An exotic atom with one τ⁻, four K⁻ and one μ⁻ around a charge 8

One τ⁻, four K⁻ and one μ⁻, with masses rounded to 17, 14/3 and 1, move in the continuum around a fixed point charge, with Coulomb forces alone: H = Σ (pᵢ²/(2mᵢ) − 8/rᵢ) + Σ 1/rᵢⱼ. The K⁻ are bosons. Bound the lowest energy E.

Final and intermediate bounds are rounded outwards (lower ones down, upper ones up). Gaps come from the printed bounds.

1. No repulsion. The 1s orbitals have exponents 136, 112/3 and 8 and energies −544, −448/3 and −32, so E ≥ −544 − 4·(448/3) − 32 = −3520/3 ≥ −1173.4.

2. Pair projections. By Cauchy–Schwarz, 1/rᵢⱼ is at least 1/⟨rᵢⱼ⟩ times the projector on both being in 1s. For 1s exponents a and b, ⟨r⟩ = 3/(2a) + 3/(2b) − (3a² + 7ab + 3b²)/(2(a + b)³). With lengths in units of 1/8:
τ⁻K⁻: ⟨r⟩ = 3/34 + 3/(28/3) − (3·17² + 7·17·(14/3) + 3·(14/3)²)/(2·(65/3)³) ≤ 0.3366, and 8/0.3366 ≥ 23.76
τ⁻μ⁻: ⟨r⟩ = 3/34 + 3/2 − (3·17² + 7·17 + 3·1²)/(2·18³) ≤ 1.504, and 8/1.504 ≥ 5.31
K⁻K⁻: ⟨r⟩ = 35/(16·(14/3)) ≤ 0.4688, and 8/0.4688 ≥ 17.06
K⁻μ⁻: ⟨r⟩ = 3/(28/3) + 3/2 − (3·(14/3)² + 7·(14/3) + 3·1²)/(2·(17/3)³) ≤ 1.544, and 8/1.544 ≥ 5.18
Leaving 1s costs at least 408 for τ⁻, 112 for K⁻ and 24 for μ⁻. The projectors commute, so it's enough to list the extra energy by how many of each species stay in 1s:
(1, 4, 1): 4·23.76 + 5.31 + 6·17.06 + 4·5.18 = 223.43
(1, 4, 0): 24 + 4·23.76 + 6·17.06 = 221.4
(1, 3, 1): 112 + 3·23.76 + 5.31 + 3·17.06 + 3·5.18 = 255.31
(1, 3, 0): 112 + 24 + 3·23.76 + 3·17.06 = 258.46
(0, 4, 1): 408 + 6·17.06 + 4·5.18 = 531.08
In all other cases the excitations alone cost more than the first row. The least is at (1, 4, 0), so E ≥ −3520/3 + 221.4 = −14279/15 ≥ −952.0.

3. A trial state. The orbital e^(−ar) has ⟨p²⟩ = a² and ⟨1/r⟩ = a, and repels e^(−br) by ab(a² + 3ab + b²)/(a + b)³. Use e^(−135r) for τ⁻, e^(−30r) for K⁻ and e^(−3r) for μ⁻.
τ⁻: 135²/34 − 8·135 ≤ −543.9
K⁻: 30²/(28/3) − 8·30 ≤ −143.5
μ⁻: 3²/2 − 8·3 = −19.5
τ⁻K⁻: ⟨1/r⟩ = 135·30·(135² + 3·135·30 + 30²)/165³ ≤ 28.20
τ⁻μ⁻: ⟨1/r⟩ = 135·3·(135² + 3·135·3 + 3²)/138³ ≤ 3.00
K⁻K⁻: ⟨1/r⟩ = 5·30/8 = 18.75
K⁻μ⁻: ⟨1/r⟩ = 30·3·(30² + 3·30·3 + 3²)/33³ ≤ 2.96
E ≤ −543.9 − 4·143.5 − 19.5 + 4·28.20 + 3.00 + 6·18.75 + 4·2.96 ≤ −897.2.

Result: −952.0 ≤ E ≤ −897.2. The gap is 19.8% of the trial energy's rise above step 1, 276.2. The trial orbitals correspond to charges of about 7.94 for τ⁻, 6.43 for K⁻ and 3.00 for μ⁻. Step 2 is limited by the escape of one μ⁻ from 1s, which saves 2.03 against (1, 4, 1).

Second case. One τ⁻, four K⁻ and one μ⁻, with masses rounded to 17, 14/3 and 1, move in the continuum around a fixed point charge, with Coulomb forces alone: H = Σ (pᵢ²/(2mᵢ) − 10/rᵢ) + Σ 1/rᵢⱼ.

1. No repulsion. The 1s orbitals have exponents 170, 140/3 and 10 and energies −850, −700/3 and −50, so E ≥ −850 − 4·(700/3) − 50 = −5500/3 ≥ −1833.4.

2. Pair projections. With lengths in units of 1/10:
τ⁻K⁻: ⟨r⟩ = 3/34 + 3/(28/3) − (3·17² + 7·17·(14/3) + 3·(14/3)²)/(2·(65/3)³) ≤ 0.3366, and 10/0.3366 ≥ 29.70
τ⁻μ⁻: ⟨r⟩ = 3/34 + 3/2 − (3·17² + 7·17 + 3·1²)/(2·18³) ≤ 1.504, and 10/1.504 ≥ 6.64
K⁻K⁻: ⟨r⟩ = 35/(16·(14/3)) ≤ 0.4688, and 10/0.4688 ≥ 21.33
K⁻μ⁻: ⟨r⟩ = 3/(28/3) + 3/2 − (3·(14/3)² + 7·(14/3) + 3·1²)/(2·(17/3)³) ≤ 1.544, and 10/1.544 ≥ 6.47
Leaving 1s costs at least 637.5 for τ⁻, 175 for K⁻ and 37.5 for μ⁻.
(1, 4, 1): 4·29.70 + 6.64 + 6·21.33 + 4·6.47 = 279.3
(1, 4, 0): 37.5 + 4·29.70 + 6·21.33 = 284.28
(1, 3, 1): 175 + 3·29.70 + 6.64 + 3·21.33 + 3·6.47 = 354.14
(1, 3, 0): 175 + 37.5 + 3·29.70 + 3·21.33 = 365.59
(0, 4, 1): 637.5 + 6·21.33 + 4·6.47 = 791.36
In all other cases the excitations alone cost more than the first row. The least is at (1, 4, 1), so E ≥ −5500/3 + 279.3 = −46621/30 ≥ −1554.1.

3. A trial state. Use e^(−170r) for τ⁻, e^(−38r) for K⁻ and e^(−5r) for μ⁻.
τ⁻: 170²/34 − 10·170 = −850
K⁻: 38²/(28/3) − 10·38 ≤ −225.2
μ⁻: 5²/2 − 10·5 = −37.5
τ⁻K⁻: ⟨1/r⟩ = 170·38·(170² + 3·170·38 + 38²)/208³ ≤ 35.70
τ⁻μ⁻: ⟨1/r⟩ = 170·5·(170² + 3·170·5 + 5²)/175³ ≤ 5.00
K⁻K⁻: ⟨1/r⟩ = 5·38/8 = 23.75
K⁻μ⁻: ⟨1/r⟩ = 38·5·(38² + 3·38·5 + 5²)/43³ ≤ 4.88
E ≤ −850 − 4·225.2 − 37.5 + 4·35.70 + 5.00 + 6·23.75 + 4·4.88 ≤ −1478.4.

Result: −1554.1 ≤ E ≤ −1478.4. The gap is 21.3% of the trial energy's rise above step 1, 355. The trial orbitals correspond to charges of about 10.0 for τ⁻, 8.14 for K⁻ and 5.00 for μ⁻.

Third case. One τ⁻, four K⁻ and one μ⁻, with masses rounded to 17, 14/3 and 1, move in the continuum around a fixed point charge, with Coulomb forces alone: H = Σ (pᵢ²/(2mᵢ) − 12/rᵢ) + Σ 1/rᵢⱼ.

1. No repulsion. The 1s orbitals have exponents 204, 56 and 12 and energies −1224, −336 and −72, so E ≥ −1224 − 4·336 − 72 = −2640.

2. Pair projections. With lengths in units of 1/12:
τ⁻K⁻: ⟨r⟩ = 3/34 + 3/(28/3) − (3·17² + 7·17·(14/3) + 3·(14/3)²)/(2·(65/3)³) ≤ 0.3366, and 12/0.3366 ≥ 35.65
τ⁻μ⁻: ⟨r⟩ = 3/34 + 3/2 − (3·17² + 7·17 + 3·1²)/(2·18³) ≤ 1.504, and 12/1.504 ≥ 7.97
K⁻K⁻: ⟨r⟩ = 35/(16·(14/3)) ≤ 0.4688, and 12/0.4688 ≥ 25.59
K⁻μ⁻: ⟨r⟩ = 3/(28/3) + 3/2 − (3·(14/3)² + 7·(14/3) + 3·1²)/(2·(17/3)³) ≤ 1.544, and 12/1.544 ≥ 7.77
Leaving 1s costs at least 918 for τ⁻, 252 for K⁻ and 54 for μ⁻.
(1, 4, 1): 4·35.65 + 7.97 + 6·25.59 + 4·7.77 = 335.19
(1, 4, 0): 54 + 4·35.65 + 6·25.59 = 350.14
(1, 3, 1): 252 + 3·35.65 + 7.97 + 3·25.59 + 3·7.77 = 467
(1, 3, 0): 252 + 54 + 3·35.65 + 3·25.59 = 489.72
(0, 4, 1): 918 + 6·25.59 + 4·7.77 = 1102.62
In all other cases the excitations alone cost more than the first row. The least is at (1, 4, 1), so E ≥ −2640 + 335.19 ≥ −2304.9.

3. A trial state. Use e^(−200r) for τ⁻, e^(−48r) for K⁻ and e^(−7r) for μ⁻.
τ⁻: 200²/34 − 12·200 ≤ −1223.5
K⁻: 48²/(28/3) − 12·48 ≤ −329.1
μ⁻: 7²/2 − 12·7 = −59.5
τ⁻K⁻: ⟨1/r⟩ = 200·48·(200² + 3·200·48 + 48²)/248³ ≤ 44.76
τ⁻μ⁻: ⟨1/r⟩ = 200·7·(200² + 3·200·7 + 7²)/207³ ≤ 6.99
K⁻K⁻: ⟨1/r⟩ = 5·48/8 = 30
K⁻μ⁻: ⟨1/r⟩ = 48·7·(48² + 3·48·7 + 7²)/55³ ≤ 6.79
E ≤ −1223.5 − 4·329.1 − 59.5 + 4·44.76 + 6.99 + 6·30 + 4·6.79 ≤ −2206.2.

Result: −2304.9 ≤ E ≤ −2206.2. The gap is 22.8% of the trial energy's rise above step 1, 433.8. The trial orbitals correspond to charges of about 11.8 for τ⁻, 10.3 for K⁻ and 7.00 for μ⁻.